# Second-order perturbation theory made rigorous with dressed annihilators: one Be–C σ bond and two empty orbitals of the molecule N#[C][Be][C]#N

The molecule C₂BeN₂ (SMILES N#[C][Be][C]#N, with its heavy atoms numbered from the left). It lies along z. Bond lengths in Å: C2–Be 1.68. We keep 2 electrons in 4 localized RHF/6-31G* orbitals, and freeze the other 28. Filled in the mean field: 1 = σ(C2–Be). Empty: 2 = px(Be), 3 = py(Be), 4 = σ*(C2–Be).

H = Σ h_pq E_pq + ½ Σ (pq|rs) (E_pq E_rs − δ_qr E_ps), where E_pq = a†_p↑ a_q↑ + a†_p↓ a_q↓. It is defined by these rounded integrals, in millihartree, with h_pq = h_qp and (pq|rs) = (qp|rs) = (rs|pq). Any others are zero.
h11 = −1334, h22 = −533, h33 = −533, h44 = −422, h14 = −115
(11|11) = 635, (11|22) = 329, (11|33) = 329, (11|44) = 516, (22|22) = 367, (22|33) = 327, (22|44) = 330, (33|33) = 367, (33|44) = 330, (44|44) = 459
(12|12) = 17, (13|13) = 17, (14|14) = 109, (23|23) = 20, (24|24) = 36, (34|34) = 36
(11|14) = 115, (22|14) = −26, (33|14) = −26, (44|14) = 75
(12|24) = −23, (13|34) = −23

Proved bounds are rounded outwards, and the gaps between them come from the printed numbers. Means, estimates and other approximate numbers below are rounded one at a time, so a list of them can miss its exact total in the last digit, and one that shows as zero may just be small.

The aim is to bound the lowest energy E of 2 electrons from below. The plan, which follows Hastings, is to square operators that annihilate the ground state to first order in the repulsion. Write E12 for E_pq with p = 1 and q = 2, n1 = E11, T12 = E12 + E21, a1 = a_1↑ and |A|² = A†A.

## Normal order about the mean field

The mean-field determinant Φ = |2000⟩ has the energy −2033, which is worked out below. Let i and j run over its filled orbitals and a and b over its empty ones, and count holes and excited electrons by x1 = 2 − n1, x2 = n2, x3 = n3 and x4 = n4. Then
H = −2033 + F + V + V† + W,
where V = ½ Σ (ia|jb) E_ai E_bj excites two electrons:
V = 8.5 E21² + 8.5 E31² + 54.5 E41²
W is the rest of the repulsion, written with operators X_pq (p ≤ q) that give zero on Φ: the de-excitations E_ia, the T_ij and T_ab, and δn_p, which is n_p less its value in Φ. It is Σ (pq|rs) X_pq† X_rs, with a factor ½ on each term in which neither X is a de-excitation. That leaves a one-electron operator F. It is the Fock operator, measured from Φ,
699 x1 + 108 x2 + 108 x3 + 501 x4
less the self-repulsion that W gives to a single hole or excited electron, which is ½ Σ_k (ik|kj) or ½ Σ_c (ac|cb), summed over the orbitals on its own side:
F = 381.5 x1 − 103.5 x2 − 103.5 x3 + 235.5 x4

## A trial state

H is small enough to diagonalize numerically, so we use the ground state and its energy to choose a short trial state, allowing up to seven configurations and 26 determinants in all. For an upper bound, mix these configurations, where |2000⟩ means a†_1↑ a†_1↓ acting on the vacuum, and so on:
φ1 = |2000⟩
φ2 = |0002⟩
The determinant |2000⟩ has the energy −2·1334 + 635 = −2033. By the Slater–Condon rules, the lower triangle of ⟨φi|H + 2033|φj⟩ is
φ1: 0
φ2: 109, 1648
Take ψ = 50 φ1 − 3 φ2. Then ⟨ψ|H + 2033|ψ⟩ = −17868 and ⟨ψ|ψ⟩ = 2509, so E ≤ −2033 − 17868/2509 ≤ −2040.1.

For comparison, second-order perturbation theory lowers the energy by Σ (ia|jb)(2 (ia|jb) − (ib|ja))/(ε_a + ε_b − ε_i − ε_j). With the diagonal of the Fock matrix as ε, and one term for each set of orbitals, that is 289/1614 + 289/1614 + 11881/2400 ≈ 5.3. It is an estimate, and not a bound in either direction.

## Dropping the rest of the repulsion

W gives zero on Φ, so dropping it costs nothing at first order. But it has to be nonnegative, and the factor ½, or the rounding of the integrals, can spoil that. Here |E12|² has the coefficient 17, T24² has 18 and each of their cross terms −23, whose square is more than the product. Add a little of some |X|², and pay for that out of F, using |E_ia|² ≤ x_i + x_a, δn_p² ≤ 2 x_p, and T_pq² ≤ 2 x_p + 2 x_q for two filled or two empty orbitals. Where W has some to spare, it can give to F instead, because an integer q has q² ≥ ±q. We tune these amounts numerically for the best bound, together with the weights of the squares in the next section.

Since the δn add up to zero, δn4 can be eliminated, and an exact Cholesky factorization of the coefficients then shows that
W + 28 δn2² + 28 δn3² + 11|E12|² + 11|E13|² + 14|E14|² + 2 T24² + 2 T34² − 14 δn1² − 3 δn4² ≥ 0.
The terms after W are at most 22 x1 + 71 x2 + 71 x3 + 19 x4, which comes out of F.

## Dressing the annihilators

To first order the ground state is (1 − ½ Σ t_iajb E_ai E_bj) Φ, for some amplitudes t. To that order it is annihilated by a_a + θ_a and by a_i† + θ_i, where
θ_a = Σ t_iajb a_i E_bj (summed over i, j, b) and θ_i = −Σ t_iajb a_a† E_bj (summed over a, j, b).
Square each of these with a weight w_p, and add its partner w_p |θ_p†|², and the same for spin down. The squares contain w_p x_p, which comes out of F. Their cross terms add up to exactly V + V† if
t_iajb = (ia|jb)/(w_i + w_a + w_j + w_b).
What remains is the anticommutator w_p (θ†θ + θθ†), in which the partner has cancelled the terms with six fermion operators. To bound it, expand θ = Σ c_m m, where each m is a different product of three operators that create holes or excited electrons. Each m†m + mm† is at most 1. If m and m′ have no factor in common, m† anticommutes with m′. If they share one or two factors, their cross terms are at most ½ |c c′| or |c c′| times the number of holes and excited electrons in the spin orbitals that they don't share.

The constants add up to the second-order formula with w_a in place of ε_a and −w_i in place of ε_i, so the weights should be as large as F allows. Its coefficients of x, after paying for W, are (359.5, −174.5, −174.5, 216.5). There are as many holes as excited electrons, so a chemical potential can move any amount from one side to the other. Only the sums w_i + w_a matter, and the tightest limit is about w1 + w2 ≤ 185. It can be worth exceeding a limit, but then the leftover one-electron operator goes negative, and that is paid for below. To avoid that, some must also be kept back for the cross terms, and a term b T_pq between two filled or two empty orbitals needs the amounts kept back from them to have a product of about b² or more. We alternate between tuning and adjusting what is kept back for the cross terms, and stop after three adjustments. Tuning the weights numerically, together with the changes to W, gives
w1 = 91, w2 = 91, w3 = 91, w4 = 482
The second-order formula then gives 289/364 + 289/364 + 11881/1146 ≈ 12.0.
With Σ for the sum over the two spins, and rounding up,
θ1 = −(17/364) a2†E21 − (17/364) a3†E31 − (109/1146) a4†E41
91 Σ (θ1†θ1 + θ1θ1†) ≤ 2.5 + 0.7 x2 + 0.7 x3 + 0.9 x4
θ2 = (17/364) a1E21
91 Σ (θ2†θ2 + θ2θ2†) ≤ 0.4
θ3 = (17/364) a1E31
91 Σ (θ3†θ3 + θ3θ3†) ≤ 0.4
θ4 = (109/1146) a1E41
482 Σ (θ4†θ4 + θ4θ4†) ≤ 8.8

Subtracting all this leaves the one-electron operator
268.5 x1 − 266.2 x2 − 266.2 x3 − 266.4 x4
It is zero in Φ. Filling the lowest eigenvectors of its matrix, with their eigenvalues bounded in exact arithmetic, shows that it is never below 0. Hence
E ≥ −2033 − 2.5 − 0.4 − 0.4 − 8.8 = −2045.1

The lower bound is at most 5.0 below the upper bound. Evaluating each nonnegative part in ψ shows where that slack lies.

| part | slack |
| --- | --- |
| the squares of the dressed operators | 3.0 |
| their partners | 0.0 |
| the bounds on the anticommutators | 0.2 |
| the dropped W, and the bounds on the terms added to it | 1.8 |
| the leftover one-electron operator | 0.0 |

We also tried keeping part of |E14|² back from W and dressing it too, but tuning showed that little or nothing is worth keeping, so we stay with the simpler proof. For such a try we roughly estimate each de-excitation's gain, and take up to four, in the order of their orbitals, from those whose estimates are over 8% of the largest.

## Result

So −2045.1 ≤ E ≤ −2040.1 is proved for this Hamiltonian. The window is 5.0 millihartree wide, against the 7.1 by which the upper bound lies below the mean-field determinant. Diagonalizing in floating point gives E ≈ −2040.5, which isn't part of the proof.

# The same method for one Si–H σ bond and two lone pairs of the anion O[SiH2-] with its H3–O–Si–H4 dihedral at 30°

The anion H₃OSi⁻ (SMILES O[SiH2-]), turned about its O–Si bond so that the dihedral H3–O–Si–H4 is 30° (from 50°). Bond lengths in Å: Si–H5 1.55. We keep 6 electrons in 4 localized RHF/6-31G* orbitals, and freeze the other 20. Filled in the mean field: 1 = p(O), 2 = σ(Si–H5), 3 = sp(Si). Empty: 4 = σ*(Si–H5).

H = Σ h_pq E_pq + ½ Σ (pq|rs) (E_pq E_rs − δ_qr E_ps), where E_pq = a†_p↑ a_q↑ + a†_p↓ a_q↓. It is defined by these rounded integrals, in units of 5 millihartree, with h_pq = h_qp and (pq|rs) = (qp|rs) = (rs|pq). Any others are zero.
h11 = −385, h22 = −365, h33 = −303, h44 = −255, h12 = 6, h13 = −10, h14 = −3, h23 = −22, h24 = −9, h34 = −17
(11|11) = 148, (11|22) = 45, (11|33) = 46, (11|44) = 53, (22|22) = 114, (22|33) = 54, (22|44) = 94, (33|33) = 85, (33|44) = 62, (44|44) = 89
(14|14) = 2, (23|23) = 2, (24|24) = 22, (34|34) = 7
(11|12) = −1, (11|13) = 1, (11|14) = 11, (11|24) = 6, (11|34) = −1, (22|12) = 1, (22|14) = −4, (22|23) = 3, (22|24) = −18, (22|34) = 11, (33|13) = −1, (33|14) = −1, (33|23) = 3, (33|24) = 9, (44|12) = 1, (44|14) = −3, (44|23) = 2, (44|24) = −10, (44|34) = 7
(12|24) = −2, (14|24) = 1, (23|24) = 2, (23|34) = 3, (24|34) = −1

The aim is to bound the lowest energy E of 6 electrons from below.

## Normal order about the mean field

The mean-field determinant Φ = |2220⟩ has the energy −1183, which is worked out below. Let i and j run over its filled orbitals and a and b over its empty ones, and count holes and excited electrons by x1 = 2 − n1, x2 = 2 − n2, x3 = 2 − n3 and x4 = n4. Then
H = −1183 + F + V + V† + W,
where V = ½ Σ (ia|jb) E_ai E_bj excites two electrons:
V = E41² + E41E42 + 11 E42² − E42E43 + 3.5 E43²
W is the rest of the repulsion, written with operators X_pq (p ≤ q) that give zero on Φ: the de-excitations E_ia, the T_ij and T_ab, and δn_p, which is n_p less its value in Φ. That leaves a one-electron operator F. It is the Fock operator, measured from Φ,
55 x1 + 55 x2 + 20 x3 + 132 x4 + 6 T12 − 10 T13 − 16 T23 + T34
less the self-repulsion that W gives to a single hole or excited electron, which is ½ Σ_k (ik|kj) or ½ Σ_c (ac|cb), summed over the orbitals on its own side:
F = −19 x1 − 3 x2 − 23.5 x3 + 87.5 x4 + 6 T12 − 10 T13 − 13 T23 + T34

## A trial state

H is small enough to diagonalize numerically, so we use the ground state and its energy to choose a short trial state, allowing up to seven configurations and 26 determinants in all. For an upper bound, mix these configurations, where |2↑↓2⟩ means a†_1↑ a†_1↓ a†_2↑ a†_3↓ a†_4↑ a†_4↓ acting on the vacuum, and so on:
φ1 = |2220⟩
φ2 = |2022⟩
φ3 = |2202⟩
φ4 = |2↑↓2⟩ − |2↓↑2⟩
The determinant |2220⟩ has the energy −2·385 − 2·365 − 2·303 + 148 + 114 + 85 + 4·45 + 4·46 + 4·54 − 2·2 = −1183. By the Slater–Condon rules, the lower triangle of ⟨φi|H + 1183|φj⟩ is
φ1: 0
φ2: 22, 245
φ3: 7, 2, 244
φ4: 2, −28, −28, 402
Take ψ = 100 φ1 − 9 φ2 − 3 φ3 − φ4. Then ⟨ψ|H + 1183|ψ⟩ = −22321 and ⟨ψ|ψ⟩ = 10092, so E ≤ −1183 − 22321/10092 ≤ −1185.21.

For comparison, second-order perturbation theory lowers the energy by Σ (ia|jb)(2 (ia|jb) − (ib|ja))/(ε_a + ε_b − ε_i − ε_j). With the diagonal of the Fock matrix as ε, and one term for each set of orbitals, that is 4/374 + 2/374 + 484/374 + 2/339 + 49/304 ≈ 1.48.

## Dropping the rest of the repulsion

W gives zero on Φ, so dropping it costs nothing at first order. But it has to be nonnegative, and the factor ½, or the rounding of the integrals, can spoil that. Here T23² has the coefficient 1, |E34|² has 7 and each of their cross terms 3, whose square is more than the product. Add a little of some |X|², and pay for that out of F, using |E_ia|² ≤ x_i + x_a, δn_p² ≤ 2 x_p, and T_pq² ≤ 2 x_p + 2 x_q for two filled or two empty orbitals. Where W has some to spare, it can give to F instead, because an integer q has q² ≥ ±q.

Since the δn add up to zero, δn4 can be eliminated, and an exact Cholesky factorization of the coefficients then shows that
W + 2.3 δn1² + 4.5 δn3² + 1.5 T12² + 0.3 T13² + 5.2|E14|² + 0.2 T23² + |E24|² + 4.4|E34|² − 2.3 δn4² ≥ 0.
The terms after W are at most 13.4 x1 + 4.4 x2 + 14.4 x3 + 8.3 x4, which comes out of F.

## Dressing the annihilators

The constants add up to the second-order formula with w_a in place of ε_a and −w_i in place of ε_i, so the weights should be as large as F allows. Its coefficients of x, after paying for W, are (−32.4, −7.4, −37.9, 79.2). Only the sums w_i + w_a matter, and the tightest limit is about w3 + w4 ≤ 41.3. It can be worth exceeding a limit, but then the leftover one-electron operator goes negative, and that is paid for below. Tuning the weights numerically, together with the changes to W, gives
w1 = 5.7, w2 = 50, w3 = 12, w4 = 5.7
The second-order formula then gives 4/22.8 + 2/67.1 + 484/111.4 + 2/73.4 + 49/35.4 ≈ 5.96.
With Σ for the sum over the two spins, and rounding up,
θ1 = −(2/22.8) a4†E41 − (1/67.1) a4†E42
5.7 Σ (θ1†θ1 + θ1θ1†) ≤ 0.1 + 0.01 x1 + 0.01 x2
θ2 = −(1/67.1) a4†E41 − (22/111.4) a4†E42 + (1/73.4) a4†E43
50 Σ (θ2†θ2 + θ2θ2†) ≤ 3.95 + 0.16 x1 + 0.29 x2 + 0.15 x3
θ3 = (1/73.4) a4†E42 − (7/35.4) a4†E43
12 Σ (θ3†θ3 + θ3θ3†) ≤ 0.95 + 0.04 x2 + 0.04 x3
θ4 = (2/22.8) a1E41 + (1/67.1) a1E42 + (1/67.1) a2E41 + (22/111.4) a2E42 − (1/73.4) a2E43 − (1/73.4) a3E42 + (7/35.4) a3E43
5.7 Σ (θ4†θ4 + θ4θ4†) ≤ 0.99 + 0.29 x1 + 0.46 x2 + 0.43 x3

Subtracting all this leaves the one-electron operator
−38.56 x1 − 58.2 x2 − 50.52 x3 + 73.5 x4 + 6 T12 − 10 T13 − 13 T23 + T34
It is zero in Φ. Filling the lowest eigenvectors of its matrix, with their eigenvalues bounded in exact arithmetic, shows that it is never below −0.38. Hence
E ≥ −1183 − 0.1 − 3.95 − 0.95 − 0.99 − 0.38 = −1189.37

The lower bound is at most 4.16 below the upper bound.

| part | slack |
| --- | --- |
| the squares of the dressed operators | 2.47 |
| their partners | 0.04 |
| the bounds on the anticommutators | 0.06 |
| the dropped W, and the bounds on the terms added to it | 0.98 |
| the leftover one-electron operator | 0.61 |

We also tried keeping parts of |E24|² and |E34|² back from W and dressing them too, but tuning showed that little or nothing is worth keeping, so we stay with the simpler proof.

## Result

So −1189.37 ≤ E ≤ −1185.21 is proved for this Hamiltonian. The window is 4.16 wide (about 21 millihartree), against the 2.21 by which the upper bound lies below the mean-field determinant. Diagonalizing in floating point gives E ≈ −1185.27, which isn't part of the proof.